Four strictly correlated electrons in a row of two model atoms

On a continuous line, the density ρ is a sum of normalized peaks, with weights 1 for exp(−|x|) and 3 for exp(−|x − 3|). Pairs at distance d repel with w = 1/(d + 1). V is the least mean repulsion of any plan, a joint distribution of the four positions with density ρ.

Bounds on the repulsion are rounded outwards (lower ones down, upper ones up), but the terms of a sum to the nearest. Gaps come from the printed numbers.

Let N(x) be the mean number to the left of x. For falling, convex w, Seidl's plan is optimal (Colombo, De Pascale and Di Marino): draw t uniformly from (0, 1), and put the electrons where N(x) = t, t + 1, t + 2 and t + 3. It keeps the count in every interval as steady as whole numbers allow. Here the electrons' territories meet at x = 0.95, 2.63 and 3.42.

To bound its energy, cut t into K equal slices. Since w is convex, a pair's mean repulsion in a slice is at least w at its mean distance (Jensen), and at most the chord of w there, drawn across all distances that the positions' ranges allow (w at the least, if they are unbounded). For K = 5, with the chords from unrounded positions:
t | ranges of the positions | mean positions | repulsion ≥ | ≤
0 to 0.2 | −∞ to −1.06, 0.95 to 1.45, 2.63 to 2.80, 3.42 to 3.65 | −2.055, 1.204, 2.718, 3.529 | 0.2348 + 0.1732 + 0.1519 + 0.3978 + 0.3008 + 0.5522 ≥ 1.810 | 1.997
0.2 to 0.4 | −1.06 to −0.36, 1.45 to 1.86, 2.80 to 2.95, 3.65 to 3.93 | −0.67, 1.66, 2.88, 3.78 | 0.3003 + 0.2198 + 0.1835 + 0.4505 + 0.3205 + 0.5263 ≥ 2.000 | 2.030
0.4 to 0.6 | −0.36 to 0.04, 1.86 to 2.17, 2.95 to 3.09, 3.93 to 4.34 | −0.146, 2.022, 3.017, 4.122 | 0.3157 + 0.2402 + 0.1898 + 0.5013 + 0.3226 + 0.4751 ≥ 2.044 | 2.070
0.6 to 0.8 | 0.04 to 0.45, 2.17 to 2.43, 3.09 to 3.24, 4.34 to 5.03 | 0.241, 2.304, 3.161, 4.645 | 0.3265 + 0.2551 + 0.1850 + 0.5385 + 0.2993 + 0.4026 ≥ 2.007 | 2.039
0.8 to 1 | 0.45 to 0.95, 2.43 to 2.63, 3.24 to 3.42, 5.03 to ∞ | 0.70, 2.53, 3.33, 6.03 | 0.35336 + 0.27548 + 0.15798 + 0.55556 + 0.22222 + 0.27027 ≥ 1.834 | 2.074

Averaging over the slices, with the last upper bound standing for V in gap/V:
K | V ≥ | V ≤ | gap/V | time
1 | 1.88 | 3.91 | 104% | 0.01 s
2 | 1.91 | 2.41 | 26% | <0.01 s
5 | 1.9390 | 2.0420 | 5.3% | 0.02 s
20 | 1.9468 | 1.9590 | 0.63% | 0.06 s
100 | 1.94799 | 1.94929 | 0.067% | 0.3 s
500 | 1.948113 | 1.948275 | 0.0083% | 2 s

The dual certificate is the Kantorovich potential u, whose slope at x is the leftward force from the other electrons when one is at x. With u(−∞) = 0, uncertified and from unrounded positions:
x | ρ | N(x) | the others | u′ | u
−4 | 0.011 | 0.011 | 1.0, 2.6, 3.4 | 0.06 | 0.42
−3 | 0.029 | 0.029 | 1.0, 2.7, 3.5 | 0.08 | 0.49
−2 | 0.078 | 0.078 | 1.2, 2.7, 3.5 | 0.11 | 0.58
−1 | 0.21 | 0.211 | 1.5, 2.8, 3.7 | 0.16 | 0.72
0 | 0.57 | 0.575 | 2.1, 3.1, 4.3 | 0.20 | 0.90
1 | 0.39 | 1.019 | −3.4, 2.6, 3.4 | 0.19 | 1.11
2 | 0.62 | 1.484 | −0.2, 3.0, 4.1 | 0.25 | 1.32
3 | 1.5 | 2.475 | −0.2, 2.0, 4.1 | −0.07 | 1.50
4 | 0.56 | 3.439 | −0.3, 1.9, 3.0 | −0.39 | 1.17
5 | 0.21 | 3.794 | 0.4, 2.4, 3.2 | −0.24 | 0.86
6 | 0.076 | 3.924 | 0.8, 2.6, 3.3 | −0.15 | 0.67
7 | 0.028 | 3.972 | 0.9, 2.6, 3.4 | −0.10 | 0.55
8 | 0.010 | 3.990 | 0.9, 2.6, 3.4 | −0.07 | 0.46

Moving the peaks, with their shapes fixed (K = 200):
centres | V ≥ | V ≤
0, 1.5 | 2.25076 | 2.25135
0, 2.25 | 2.09027 | 2.09083
0, 4.5 | 1.74099 | 1.74146
0, 6 | 1.61237 | 1.61280